Ground-state bootstrap of a loop of three Josephson junctions

Superconducting islands 1 and 2 and the ground, 0, are joined by the junctions 1–0 (two pairs at a time), 1–2 (area 2, flux phase π/2) and 2–0 (area 0.75). A junction of the default area, 1, has capacitance C and Josephson energy 4, in units of e²/2C. H = 4nᵀc⁻¹n + V, where c is the capacitance matrix in units of C, nⱼ = −i ∂/∂φⱼ counts Cooper pairs, with no cut-off, and
  V = −3 cos φ₂ − 4 cos 2φ₁ + 8 sin(φ₁ − φ₂).
Bound the ground energy E₀ on both sides.

Bounds, including derived ones, are rounded outwards (lower ones down, upper ones up). Gaps and growth factors come from the printed numbers.

Here c = [3, −2; −2, 2.75], so the charging energy is (44n₁² + 64n₁n₂ + 48n₂²)/17. The ground state is invariant under (φ₁, φ₂) → (−φ₁ + π, −φ₂). For an angle θ, write i[H, θ] = 2κm with [θ, m] = i, and V′ = i[m, V]. The stationarity of m sin tθ is the recursion 2κt⟨m cos tθ m⟩ = ⟨V′ sin tθ⟩ − ½κt³⟨cos tθ⟩. For instance, at t = 1:
  θ = 2φ₁: κ = 176/17, m = (11n₁ + 8n₂)/22, V′ = (12 sin φ₂ + 44 sin 2φ₁ + 12 cos(φ₁ − φ₂))/11
    ⟨m cos θ m⟩ = (187 − 484⟨cos 2φ₁⟩ + 51⟨sin(φ₁ + φ₂)⟩ − 51⟨cos(2φ₁ + φ₂)⟩ + 51⟨cos(2φ₁ − φ₂)⟩ − 187⟨cos 4φ₁⟩ + 51⟨sin(3φ₁ − φ₂)⟩)/1936
  θ = φ₁ − φ₂: κ = 28/17, m = (3n₁ − 4n₂)/7, V′ = (−12 sin φ₂ + 24 sin 2φ₁ + 56 cos(φ₁ − φ₂))/7
    ⟨m cos θ m⟩ = (51⟨cos φ₁⟩ + 102⟨cos(φ₁ + φ₂)⟩ − 49⟨cos(φ₁ − φ₂)⟩ − 51⟨cos(φ₁ − 2φ₂)⟩ − 102⟨cos(3φ₁ − φ₂)⟩ + 238⟨sin(2φ₁ − 2φ₂)⟩)/196
  θ = φ₂: κ = 48/17, m = (2n₁ + 3n₂)/3, V′ = (9 sin φ₂ + 16 sin 2φ₁ − 8 cos(φ₁ − φ₂))/3
    ⟨m cos θ m⟩ = (153 − 136⟨sin φ₁⟩ − 144⟨cos φ₂⟩ − 153⟨cos 2φ₂⟩ − 272⟨cos(2φ₁ + φ₂)⟩ + 272⟨cos(2φ₁ − φ₂)⟩ + 136⟨sin(φ₁ − 2φ₂)⟩)/576

For a real periodic F, H is the local energy ε = (H exp F)/exp F plus a positive form in the operators ∂ⱼ − ∂ⱼF. Take
  F = 0.3 cos φ₂ + 0.3 cos 2φ₁ − 1.2 sin(φ₁ − φ₂)
  ∂₁F = −0.6 sin 2φ₁ − 1.2 cos(φ₁ − φ₂)
  ∂₂F = −0.3 sin φ₂ + 1.2 cos(φ₁ − φ₂)
  ε = (−756 + 144 sin φ₁ − 915 cos φ₂ − 380 cos 2φ₁ − 216 sin(φ₁ + φ₂) + 2560 sin(φ₁ − φ₂) + 54 cos 2φ₂ + 144 cos(2φ₁ + φ₂) − 144 cos(2φ₁ − φ₂) − 144 sin(φ₁ − 2φ₂) + 198 cos 4φ₁ − 216 sin(3φ₁ − φ₂) − 504 cos(2φ₁ − 2φ₂))/425
A sum of squares proves ε ≥ −8.2, so E₀ ≥ −8.2. With more harmonics,
  F = 0.42 cos φ₂ + 0.27 cos 2φ₁ + 0.03 sin(φ₁ + φ₂) − 1.74 sin(φ₁ − φ₂) + 0.01 sin(3φ₁ − φ₂) + 0.11 cos(2φ₁ − 2φ₂)
  ε = (−268978 + 53424 sin φ₁ − 154200 cos φ₂ − 98920 cos 2φ₁ − 33548 sin(φ₁ + φ₂) + 386264 sin(φ₁ − φ₂) + 12996 cos 2φ₂ + 1008 sin 3φ₁ + 36288 cos(2φ₁ + φ₂) − 43680 cos(2φ₁ − φ₂) + 5040 sin(φ₁ + 2φ₂) − 58464 sin(φ₁ − 2φ₂) + 31854 cos 4φ₁ + 6156 sin(3φ₁ + φ₂) − 43908 sin(3φ₁ − φ₂) − 351 cos(2φ₁ + 2φ₂) − 150554 cos(2φ₁ − 2φ₂) − 132 sin(φ₁ − 3φ₂) − 1008 sin(3φ₁ − 2φ₂) + 7392 cos(2φ₁ − 3φ₂) + 2700 sin(5φ₁ − φ₂) + 11652 cos(4φ₁ − 2φ₂) − 53592 sin(3φ₁ − 3φ₂) − 63 cos(6φ₁ − 2φ₂) + 572 sin(5φ₁ − 3φ₂) + 3388 cos(4φ₁ − 4φ₂))/85000
Now ε ≥ −7.69, so E₀ ≥ −7.69.

At level L, an operator O combines products of up to L of V's exponentials, and of up to L − 1 with one nⱼ. Every state has ⟨O†O⟩ ≥ 0, and the ground state is stationary and has ⟨O†[H, O]⟩ ≥ 0 too. The least and greatest ⟨H⟩ that they allow bound E₀, by exactly checked semidefinite duals. The gap is from the lower bound to the best trial energy, relative to the zero-point energy, E₀ − min V ≈ 5.73.

L | operators | lower, from ⟨O†O⟩ alone | lower | upper | gap | seconds
1 | 9 | −9.16 | −8.84 | none | 0.31 | 0.05
2 | 39 | −7.089 | −7.0569 | −5.47 | 0.0017 | 0.5
3 | 103 | −7.0524 | −7.04739 | −6.54 | 2.3×10⁻⁵ | 13

Trial states give E₀ ≤ −4.77 (a product state) and E₀ ≤ −7.04726 (all |nⱼ| ≤ 15). With constraints left out at level 2:

restriction | lower | distance from the best trial energy grows by
no exponential multiplies an nⱼ | −7.132 | ×8.8
no product of two exponentials | −7.25 | ×21
no new operator uses 2φ₁ | −7.147 | ×10
no new operator uses φ₁ − φ₂ | −7.20 | ×16
no new operator uses φ₂ | −7.133 | ×8.9

The constraints bound other means too. The last two columns are uncertified.

mean of | certified at level 2, with ⟨H⟩ ≤ the trial energy | an optimum of ⟨O†O⟩ ≥ 0 at level 1 | product state
cos 2φ₁ | [0.258, 0.292] | 0.54 | 0.46
sin(φ₁ − φ₂) | [−0.8219, −0.8178] | −0.85 | −0.62
cos φ₂ | [0.441, 0.481] | 0.77 | 0.46
n₁² | [0.813, 0.850] | 0.84 | 0.74
n₁n₂ | [−0.659, −0.640] | −0.56 | 0 within 10⁻⁴
n₂² | [0.798, 0.823] | 0.74 | 0.52

O = −sin φ₂ + 0.1 sin 2φ₁ − 0.7 cos(φ₁ − φ₂) has zero mean, ⟨O[H, O]⟩ ≤ 1.465 and ⟨O²⟩ ≥ 0.747, so E₁ − E₀ ≤ 1.962 (diagonalization gives 1.227). The harmonic approximation min V + ½Σω, with min V ≈ −12.778 and ω ≈ 5.09, 9.24, gives −5.613, which is provably too high.